Ising chain of seven spins with a uniform cavity mode

With Pauli matrices X, Y, Z, and no cut-off on the quanta, whose energy is the unit,
H = h + a†a + gV(a + a†), g = 0.2,
h = X₁ + X₂ + X₃ + X₄ + X₅ + X₆ + X₇ − 0.5(Z₁Z₂ + Z₂Z₃ + Z₃Z₄ + Z₄Z₅ + Z₅Z₆ + Z₆Z₇),
V = Z₁ + Z₂ + Z₃ + Z₄ + Z₅ + Z₆ + Z₇.
Enclose the lowest energy E.

Bounds are rounded outwards (lower ones down, upper ones up). Gaps come from the printed numbers.

h has the lowest level −7.379. With |A|² = A†A, dropping |a + gV|² leaves h − 0.04V² ≥ −7.986, where
V² = 7 + 2(Z₁Z₂ + Z₁Z₃ + Z₁Z₄ + Z₁Z₅ + Z₁Z₆ + Z₁Z₇ + Z₂Z₃ + Z₂Z₄ + Z₂Z₅ + Z₂Z₆ + Z₂Z₇ + Z₃Z₄ + Z₃Z₅ + Z₃Z₆ + Z₃Z₇ + Z₄Z₅ + Z₄Z₆ + Z₄Z₇ + Z₅Z₆ + Z₅Z₇ + Z₆Z₇).
The bound ignores the commutators
C = [h, V] = −2i(Y₁ + Y₂ + Y₃ + Y₄ + Y₅ + Y₆ + Y₇),
D = [V, C] = −4(X₁ + X₂ + X₃ + X₄ + X₅ + X₆ + X₇),
C†C = 28 + 8(Y₁Y₂ + Y₁Y₃ + Y₁Y₄ + Y₁Y₅ + Y₁Y₆ + Y₁Y₇ + Y₂Y₃ + Y₂Y₄ + Y₂Y₅ + Y₂Y₆ + Y₂Y₇ + Y₃Y₄ + Y₃Y₅ + Y₃Y₆ + Y₃Y₇ + Y₄Y₅ + Y₄Y₆ + Y₄Y₇ + Y₅Y₆ + Y₅Y₇ + Y₆Y₇).

Eigenstates have ⟨[H, Va]⟩ = ⟨(C − V)a − gV²⟩ = 0. Adding cg times this and its adjoint turns the square into |a + g(1 − c)V − gcC|², and leaves h − g²[(1 + c²)V² − c(1 − c)D + c²C†C]. Its lowest level, a lower bound on E for any c, is at least −7.912 at c = 0.1, −7.892 at 0.15, −7.882 at 0.2, −7.884 at 0.25 and −7.898 at 0.3 (near the best of eleven values tried, 70 ms in all). For c = 0.2 the operator is
h − 0.0416V² + 0.0064D − 0.0016C†C = −0.336 + 0.9744(X₁ + X₂ + X₃ + X₄ + X₅ + X₆ + X₇) − 0.0128(Y₁Y₂ + Y₁Y₃ + Y₁Y₄ + Y₁Y₅ + Y₁Y₆ + Y₁Y₇ + Y₂Y₃ + Y₂Y₄ + Y₂Y₅ + Y₂Y₆ + Y₂Y₇ + Y₃Y₄ + Y₃Y₅ + Y₃Y₆ + Y₃Y₇ + Y₄Y₅ + Y₄Y₆ + Y₄Y₇ + Y₅Y₆ + Y₅Y₇ + Y₆Y₇) − 0.5832(Z₁Z₂ + Z₂Z₃ + Z₃Z₄ + Z₄Z₅ + Z₅Z₆ + Z₆Z₇) − 0.0832(Z₁Z₃ + Z₁Z₄ + Z₁Z₅ + Z₁Z₆ + Z₁Z₇ + Z₂Z₄ + Z₂Z₅ + Z₂Z₆ + Z₂Z₇ + Z₃Z₅ + Z₃Z₆ + Z₃Z₇ + Z₄Z₆ + Z₄Z₇ + Z₅Z₇).

The adiabatic bound works with the coordinate q = (a + a†)/2 instead. The zero-point energy of an oscillator of frequency κ gives a†a ≥ (1 − κ²)q² − (1 − κ)/2, and what is left can be minimized at each q. The lowest level of h + 0.4qV is concave in q, so it lies above its chords, and its slope is at most 2.8 in size. At q = 0, ±0.2, …, ±1.6 it is at least −7.38, −7.443, −7.617, −7.874, −8.189, −8.545, −8.931, −9.34, −9.768. With κ = 0.25 the worst piece is −6.765 − 1.78q + 0.9375q² − 0.375, at q ≈ 0.949, so E ≥ −7.985. A finer and wider grid gives −7.982 at κ = 0.25, and a coherent state at q = 0.9 gives E ≤ −7.551.

Ritz gives −7.594 with 1 quantum, −7.676 with 2, −7.7260 with 4 and −7.731870 with 8. From below, E ≥ x if every 128×128 pivot Fₙ = h + n − x − (n + 1)g²VFₙ₊₁⁻¹V is positive, where a completed square shows Fₙ ≥ n/2 for large n. With that and Ritz at 20 quanta, E is in [−7.7318811, −7.7318810] (0.6 s). Relative to the shift from h's level (≈ 0.353) the gaps are 72% (square), 43% (commutator) and 71% (adiabatic).

uncertified means | h | V² | D | C†C
lowest level at c = 0 | −7.19 | 19.91 | 23.91 | 9.30
at c = 0.2 | −7.14 | 21.09 | 23.42 | 9.25
Ritz state, with ⟨a†a⟩ ≈ 0.47 | −7.00 | 20.47 | 23.00 | 17.85

As g varies, with the lower bounds on the left:
g | square | commutator (c) | adiabatic (κ) | E | coherent state
0.05 | −7.409 | −7.401 (0.25) | −7.406 (0.95) | [−7.393, −7.392] | −7.379
0.1 | −7.502 | −7.469 (0.25) | −7.489 (0.8) | [−7.438, −7.437] | −7.379
0.15 | −7.679 | −7.610 (0.25) | −7.654 (0.55) | [−7.532, −7.531] | −7.379
0.2 | −7.986 | −7.882 (0.2) | −7.982 (0.25) | [−7.732, −7.731] | −7.551
0.3 | −9.360 | −9.272 (0.1) | −9.573 (0.05) | [−9.129, −9.128] | −9.088
0.4 | −12.133 | −12.080 (0.05) | −12.471 (0.05) | [−11.996, −11.995] | −11.975